Three proposed lower bounds for I³⁵⁺

In atomic units and in the continuum, 18 electrons around a fixed charge 53 have H = Σ (pᵢ²/2 − 53/rᵢ) + Σ 1/rᵢⱼ, with 153 pairs. E is the lowest energy.
Test these claims.
(a) Two electrons in the bare 1s orbital repel by at least 848/35, from ⟨r₁₂⟩ = 35/848. Adding that to the bare shells, E ≥ −(2809/2)·(2 + 8/4 + 8/9) + 848/35.
(b) The shells hold 2, 8, 8. Drop the repulsion within each shell, and let the lower shells screen the nucleus: E ≥ −2·53²/2 − 8·51²/8 − 8·43²/18.
(c) The repulsion is at least the Hartree energy, and so at least its tangent at a cloud with potential 18(1/r − 13/(e^(13r) − 1)), whose self-energy is below 18²·13/7. The screened levels sum to at least −5521.0, so E ≥ −5521.0 − 18²·13/7.

Final and intermediate bounds are rounded outwards (lower ones down, upper ones up) unless marked otherwise, with their coefficients rounded in the safe direction. Gaps come from the printed bounds.

1. A trial state. For this bound, take the filling 1s² 2p⁶ 2s² 3d⁸, which needn't be the atom's own. Average over determinants and drop exchange. By Newton's theorem each pair repels by at most ⟨1/r⟩ of its later member, so each subshell sees a point charge Z* and can be hydrogenic. Within a nodeless one there is a further factor 1 − C(4n, 2n)/16ⁿ, at most 5/8 for 1s, 0.73 for 2p and 0.78 for 3d. Some combination of hydrogenic 1s and 2s is orthogonal to the 1s already chosen, and serves as 2s with energy at most −Z*²/8.
1s²: Z* = 53 − 5/16 = 52.6875, energy −2·52.6875²/2 ≤ −2775
2p⁶: Z* = 53 − 2 − 2.5·0.73 = 49.175, energy −6·49.175²/8 ≤ −1813
2s²: Z* = 53 − 8 − 0.5 = 44.5, energy −2·44.5²/8 ≤ −495
3d⁸: Z* = 53 − 10 − 3.5·0.78 = 40.27, energy −8·40.27²/18 ≤ −720
The sum gives E ≤ −5803.

2. A bound that holds. The bare shells give −(2809/2)·(2 + 8/4 + 8/9) ≥ −6867. Let v = δ/(e^(δr) − 1). Lowering the centrifugal 1/r² to v² + δv makes −53v solvable (Eckart), with levels −(53/n − nδ/2)²/2 for all ℓ < n. Once n²δ ≥ 106 a level counts as 0, which is higher. Their filled sum is at least
S = −(53 − δ/2)² − 4(53/2 − δ)² − 4(53/3 − 3δ/2)² = −61798/9 + 477δ − 53δ²/4.
A cloud with potential Q(1/r − v) turns p²/2 − 53/r into Q/53 of the screened operator plus 1 − Q/53 of the bare one, and each is filled separately. The kernel (1 − e^(−μr))/r < 1/r is positive definite, and completing its square about a potential u(r)/r with u(0) = 0 gives Σ 1/rᵢⱼ ≥ Σ u(rᵢ)/rᵢ − ½∫(u′² + u″²/μ²)dr − 9μ. For u = Q(1 − rv) the integral term is Q²(δ + δ³/(5μ²))(15 − π²)/36, and (15 − π²)/36 < 1/7. The rows show the best Q from a scan of integers, and one other.
Q = 18, μ = 1.3δ: E ≥ (18/53)S − (35/53)·6867 − (324/7 + 324/(35·1.3²) + 18·1.3/2)δ ≥ −6867 + 98.53δ − 4.5δ², at least −6328 for δ = 11.
Q = 20, μ = 1.4δ: E ≥ (20/53)S − (33/53)·6867 − (400/7 + 400/(35·1.4²) + 18·1.4/2)δ ≥ −6867 + 104.4δ − 5δ², at least −6323 for δ = 10.

3. The claims.
(a) comes to −6843 (rounded down), and is sound. Bazley's projection gives Σ 1/rᵢⱼ ≥ (848/35)n↑n↓ for the 1s occupations, and avoiding it by a move to n = 3 costs 11236/9.
(b) comes to about −6232, which the bounds here don't decide. The argument fails. A point charge at the nucleus can repel more than the electron that it stands for: 1/r₁₂ ≥ 1/r₂ fails whenever electron 1 is on the far side.
(c) comes to about −6123, which the bounds here don't decide. The argument fails. The Hartree energy counts 18²/2 pairs where there are 153, and knows nothing of exchange or correlation. Step 2 pays for that through μ.

Result: −6323 ≤ E ≤ −5803. Relative to the trial state's total binding, 5803, the gaps are 9.0% (Onsager) and 17.9% (claim (a)).